Boundary terms in a cluster bound for the Hubbard model on a chain with four-rings, pentagons and five sites per cell at n = 1

Spin-½ electrons move on an infinite one-dimensional lattice with sites A, B, C, D and E in each cell. Each cell's bonds, with the far end's cell offset in brackets, are of three types:
  α: A–B, A–E, B–D, D–E
  β: B–C, C–E(1)
  γ: B–B(1), E–E(1)
Coordination numbers are 2 for A, C and D, and 5 for B and E.

  H = −Σ_bonds t T_ij + Σ_sites U d_i,

with T_ij = Σ_σ (c†_iσ c_jσ + h.c.), n_i = n_i↑ + n_i↓ and d_i = n_i↑ n_i↓. Here t = 1 and U = 3. There is n = 1 electron per site, and e is the ground-state energy per site.

Take the cluster A0 B0 C0 E0 E1, with sites numbered 1 to 5 in that order. Sites are named by position, so B1 is site B of cell 1. Which equalities between the means of equivalent operators raise its lower bound on e most, starting from equal weights?

Bounds are rounded outwards (lower ones down, upper ones up). Gaps and percentages come from the printed numbers.

Averaging a ground state over the lattice's symmetries keeps its energy and gives equivalent terms equal means. The equivalent sites are A ~ D and B ~ E. So if a cluster operator h has the same total coefficient, for each type of term, as one cell of H − μ Σ n_i, then 5e − 5μ = ⟨h⟩, which is at least the lowest level λ of h over all sectors of particle number and Sᶻ. Each bound has its own best μ, and a cluster's means refer to a mixture of the lowest states of h with the right density. The cluster has the bonds α 12 14, β 23 35, γ 45. Equal weights give
  h = −2(T_12 + T_14 + T_45) − (T_23 + T_35) + 6 d_1 + 2(d_2 + d_4 + d_5) + 3 d_3 − μ[2 n_1 + (2/3)(n_2 + n_4 + n_5) + n_3],
and e ≥ −1.4012 at μ ≈ 1.51. The largest sector has 100 states. Some of the means that should agree are (uncertified)
  d_2 0.197, d_4 0.213, d_5 0.217;
  T_12 1.573, T_14 0.822;
  T_23 0.629, T_35 0.564;
  n_2 1.048, n_4 1.015, n_5 1.036.

Upper bounds come from trial states. Uncorrelated sites, filled at random so as to minimize just the on-site terms, have energy 0. A Hartree–Fock state in a doubled cell (local spins up to 0.36, hardly any net spin) gives e ≤ −0.7714. Matrix-product states of bond dimension 16, 40 and 100 give e ≤ −0.8021, −0.8364 and −0.8450. A gap is the distance from a lower bound to −0.8450, relative to the energy 0.8450 gained over the uncorrelated sites.

If operators F and G are equivalent in the lattice, a multiple of F − G may be added to h, and the best one forces ⟨F⟩ = ⟨G⟩. We write S_i for the spin at i, X_ij = Σ_σ (c†_iσ c_jσ + h.c.) n_i,−σ and Y_ij = Σ_σ (c†_iσ c_jσ + h.c.)(n_i,−σ − n_j,−σ)². For the five types of operator whose means disagree most, among simple ones on up to three orbitals, imposing just the most violated relation gives
  Y_12 − Y_14, with mean 0.866: e ≥ −1.3517;
  T_12 − T_14, with mean 0.751: e ≥ −1.3542;
  n_4 T_12 − n_2 T_14, with mean 0.722: e ≥ −1.3737;
  X_21 − X_41, with mean 0.411: e ≥ −1.3678;
  X_12 − X_14, with mean 0.386: e ≥ −1.3679.
Each step below makes such trials and keeps the best, reoptimizing all coefficients. An arrow is a translation, and ~ another symmetry.
step | F | G | their sites | ⟨F⟩, ⟨G⟩ before | both after | lower bound | its rise as a share of the starting gap
1 | Y_12 | Y_14 | A0 B0 ~ A0 E0 | 1.372, 0.506 | 0.867 | −1.3517 | 8.9%
2 | Y_23 | Y_35 | B0 C0 ~ C0 E1 | 0.918, 0.199 | 0.461 | −1.3404 | 2.0%
3 | S_1·S_4 | S_1·S_2 | A0 E0 ~ A0 B0 | −0.214, −0.285 | −0.235 | −1.3350 | 1.0%
4 | n_2 T_14 | n_4 T_12 | B0 A0 E0 ~ E0 A0 B0 | 1.394, 1.303 | 1.326 | −1.3339 | 0.2%
5 | d_4 T_12 | d_2 T_14 | E0 A0 B0 ~ B0 A0 E0 | 0.307, 0.255 | 0.303 | −1.3308 | 0.6%
6 | n_2 | n_4 | B0 ~ E0 | 1.084, 1.065 | 1.070 | −1.3302 | 0.1%
7 | n_5 S_2·S_3 | n_2 S_3·S_5 | E1 B0 C0 ~ B0 C0 E1 | −0.096, −0.112 | −0.105 | −1.3300 | 0.04%
8 | X_12 | X_14 | A0 B0 ~ A0 E0 | 0.595, 0.582 | 0.588 | −1.3299 | 0.02%

At step 3 the largest mismatch, 0.112 between n_1 n_2 and n_1 n_4, would have gained 0.0028, against 0.0054 for the one kept. Steps 1, 2, 3, 4, 5, 7 and 8 bring in operators that h did not contain. Rounded to three decimals, the final certificate, at μ = 1.009, adds to h
  0.498(Y_12 − Y_14) + 0.146(Y_23 − Y_35) + 0.628(S_1·S_4 − S_1·S_2) + 0.299(n_2 T_14 − n_4 T_12) + 0.707(d_4 T_12 − d_2 T_14) + 0.308(n_2 − n_4) + 0.106(n_5 S_2·S_3 − n_2 S_3·S_5) + 0.095(X_12 − X_14).
With 0, 1, 2, … electrons the lowest levels are about 0.00, −4.67, −9.04, −10.62, −11.63, −11.695, −11.694, −9.18, −5.98, −1.03, 4.91. The proved minimum gives e ≥ [−11.6950 + 1.009 × 5]/5 = −1.3300. A separate certificate, not shown, has less rounded coefficients, and its own minimum over all particle numbers gives −1.3299.

Optimizing the weights of H's terms imposes 6 relations and gives −1.3310. Whole families, with P_ij = c†_i↑ c†_i↓ c_j↓ c_j↑ + h.c., S_ij = ½ c†_i σ c_j + h.c. (σ being the Pauli matrices) and R_kij = c†_k↑ c†_k↓ (c_i↓ c_j↑ + c_j↓ c_i↑) + h.c., add to that:
family | more relations | lower bound | share of that gap closed
+ S_k·S_ij | 2 | −1.3304 | 0.1%
+ X_ij | 6 | −1.3304 | 0.1%
+ Y_ij | 2 | −1.3304 | 0.1%
+ n_i d_j | 6 | −1.3304 | 0.1%
+ S_i·S_j | 2 | −1.3305 | 0.1%
+ n_i n_j | 2 | −1.3306 | 0.1%
+ the families on up to two orbitals together | 22 | −1.3290 | 0.4%
+ the families on up to three orbitals together | 34 | −1.3287 | 0.5%
The single families' largest mismatches at the optimized weights are S_5·S_23 0.123 against S_2·S_35 0.100; X_25 −0.429 against X_52 −0.445; Y_23 0.528 against Y_35 0.503; n_3 d_5 0.168 against n_3 d_2 0.159; S_1·S_4 −0.227 against S_1·S_2 −0.242; n_3 n_5 0.914 against n_2 n_3 0.899.
The families n_k S_i·S_j, d_k S_i·S_j, P_ij, d_k T_ij, d_i d_j, R_kij and n_k T_ij, with 14 relations in all, gain next to nothing alone and have no row. The last row took 0.4 s from a warm start, and the eight chosen relations reach 98% of its gain over their starting point.

The gap 0.4837 of the best bound splits among the terms of H by the difference of their uncertified means:
term | coefficient per site | mean in the bound | in the best trial state | part of the gap
d_i on A and D | 1.2 | 0.15137 | 0.09850 | −0.0634
d_i on B and E | 1.2 | 0.22997 | 0.20249 | −0.0330
d_i on C | 0.6 | 0.08013 | 0.12624 | 0.0277
T_ij on α bonds | −0.8 | 1.24401 | 0.79209 | 0.3615
T_ij on β bonds | −0.4 | 0.76234 | 0.96999 | −0.0831
T_ij on γ bonds | −0.4 | 1.33556 | 0.65084 | 0.2739
These approximate parts add up to 0.4836.

Result: −1.3287 ≤ e ≤ −0.8450, a gap of 57%. The lower bound comes from adding the families on up to three orbitals together, by a separate certificate that is not shown. The best mean-field energy found, −0.7714, is too high by 0.0736 to 0.5573.